Ground-state bootstrap of an anharmonic well in a magnetic field

A spinless particle of unit mass and charge moves in ℝ², with ħ = 1, in a uniform field B = 4 across the plane. H = ½(p − A)² + V, with A = ½B(−y, x) and
  V = 0.25(x² − 1)² + 2(y − x²/2)².
Bound the ground energy E₀ on both sides.

Bounds, including those on trial energies, are rounded outwards (lower ones down, upper ones up). Widths, growth factors and percentages come from the printed numbers, and keep two significant digits.

Expanded,
  H = 0.5p_x² + 0.5p_y² − 2xp_y + 2yp_x + 0.75x⁴ − 2x²y + 1.5x² + 4y² + 0.25.
Means are averaged over the symmetry x → −x with complex conjugation. The equations of motion are
  i[H, x] = p_x + 2y
  i[H, y] = p_y − 2x
  i[H, p_x] = 2p_y − 3x³ + 4xy − 3x
  i[H, p_y] = −2p_x + 2x² − 8y
and stationarity gives
  O = x: ⟨p_x⟩ + 2⟨y⟩ = 0
  O = p_y: −2⟨p_x⟩ + 2⟨x²⟩ − 8⟨y⟩ = 0
  O = xy: ⟨xp_y⟩ + ⟨yp_x⟩ − 2⟨x²⟩ + 2⟨y²⟩ = 0
  O = xp_x: ⟨p_x²⟩ + 2⟨xp_y⟩ + 2⟨yp_x⟩ − 3⟨x⁴⟩ + 4⟨x²y⟩ − 3⟨x²⟩ = 0
  O = yp_y: ⟨p_y²⟩ − 2⟨xp_y⟩ − 2⟨yp_x⟩ + 2⟨x²y⟩ − 8⟨y²⟩ = 0
No operator lowers the ground energy, so ⟨O†[H, O]⟩ ≥ 0:
  O = x − iy: −⟨xp_y⟩ + ⟨yp_x⟩ + 2⟨x²⟩ + 2⟨y²⟩ + 1 ≥ 0
  O = p_x + ip_y: −2⟨p_x²⟩ − 2⟨p_y²⟩ + 3⟨x³p_y⟩ + 2⟨x²p_x⟩ − 4⟨xyp_y⟩ + 3⟨xp_y⟩ − 8⟨yp_x⟩ + 4.5⟨x²⟩ − 2⟨y⟩ + 5.5 ≥ 0
  O = p_x − ip_y: 2⟨p_x²⟩ + 2⟨p_y²⟩ − 3⟨x³p_y⟩ − 2⟨x²p_x⟩ + 4⟨xyp_y⟩ − 3⟨xp_y⟩ + 8⟨yp_x⟩ + 4.5⟨x²⟩ − 2⟨y⟩ + 5.5 ≥ 0
  O = p_x − ix: −⟨p_x²⟩ + 2⟨xp_y⟩ − 2⟨yp_x⟩ − 3⟨x⁴⟩ + 4⟨x²y⟩ + 1.5⟨x²⟩ − 2⟨y⟩ + 2 ≥ 0
  O = p_y − iy: −⟨p_y²⟩ + 2⟨xp_y⟩ − 2⟨yp_x⟩ + 2⟨x²y⟩ − 8⟨y²⟩ + 4.5 ≥ 0
Products of x and p are Weyl-ordered.

The lowest Landau level and V ≥ 0 give E₀ ≥ 2. With mixed moments, H equals 2.24 + v†Gv, where the positive pivots of G's Gaussian elimination show that it is a sum of squares:
  v = (ip_y, p_x, y, x², ix, 1), G = [0.5, 0.4363, 1.359, −0.2433, −1, 0; 0.4363, 0.5, 1, 0, −0.9291, 0; 1.359, 1, 4, −1, −2.63, 0; −0.2433, 0, −1, 0.75, 0.3861, −0.2642; −1, −0.9291, −2.63, 0.3861, 2.0284, 0; 0, 0, 0, −0.2642, 0, 0.2981], pivots ≈ 0.50, 0.12, 0.017, 0.25, 0.0016, 0.019
So E₀ ≥ 2.24.

By themselves, squares O†O with O above weight 2 add nothing, since their leading terms can't cancel. They count in the rows that impose both ⟨O†O⟩ ≥ 0 and ⟨O†[H, O]⟩ ≥ 0. The weights are 1 for x and 2 for y and each momentum. The table has the least and greatest ⟨H⟩ that the constraints allow, for all O up to a weight, from exactly checked semidefinite duals. The width between them is relative to E₀ − min V ≈ 2.54.

constraints | free moments | lower | upper | width | seconds
squares only | 11 | 2.26 | none | — | 0.02
both, weight 2 | 5 | 2.26 | 2.82 | 0.22 | 0.03
both, weight 3 | 11 | 2.5341 | 2.638 | 0.041 | 0.05
both, weight 4 | 19 | 2.541450 | 2.5426 | 4.5×10⁻⁴ | 0.1
both, weight 5 | 34 | 2.5414939 | 2.5415024 | 3.3×10⁻⁶ | 0.4
both, weight 6 | 46 | 2.54149527 | 2.54149529 | 7.9×10⁻⁹ | 2

A trial state with 46 oscillator states a mode gives E₀ ≤ 2.54149528. With constraints left out at weight 4, each bound's distance from the opposite end of the best interval, [2.54149527, 2.54149528], grows by the factor in brackets:

restriction | lower | upper
momenta appear in no product | 2.501 (×890) | 2.81 (×240)
no product of two momenta | 2.5399 (×35) | 2.561 (×18)
no O above weight 2 mixes variables | 2.5324 (×200) | 2.638 (×87)
⟨O†[H, O]⟩ ≥ 0 only to weight 3, stationarity kept | 2.5346 (×150) | 2.628 (×78)
⟨O†O⟩ only to weight 3 | 2.5382 (×73) | 2.5487 (×6.5)

With ⟨H⟩ at most the trial state's energy, the constraints bound other means, beside uncertified values.

mean of | certified at weight 4 | an optimum with squares only
L = xp_y − yp_x | [0.4538, 0.4593] | 2.03
x² + y² | [0.6340, 0.6367] | 1.45
y | [0.2095, 0.2107] | 0.53
x² − y² | [0.2039, 0.2060] | 0.65
(x² + y²)² | [0.9014, 0.9060] | not fixed

The trial states (x + iy)ᵐ exp(−(x² + y²)/4v) have energies
  m = 0: 0.25/v + 0.25 + 5.5v + 2.25v² ≤ 2.690 at v = 0.2
  m = 1: 0.5/v − 1.75 + 11v + 6.75v² ≤ 3.216 at v = 0.19
At B = 0, weight 4 and a trial state put the ground energy in [1.53067, 1.53078], so the diamagnetic shift is in [1.010715, 1.010826]. Keeping the zero-field state adds B²⟨x² + y²⟩/8 ≈ 1.773, which is 75% above the shift's upper bound. In other fields, at weight 4:

B | E₀ | ⟨xp_y − yp_x⟩
2 | [1.83396, 1.83462] | [0.2183, 0.2202]
6 | [3.4100, 3.4128] | [0.758, 0.819]
8 | [4.3395, 4.3496] | [1.17, 1.57]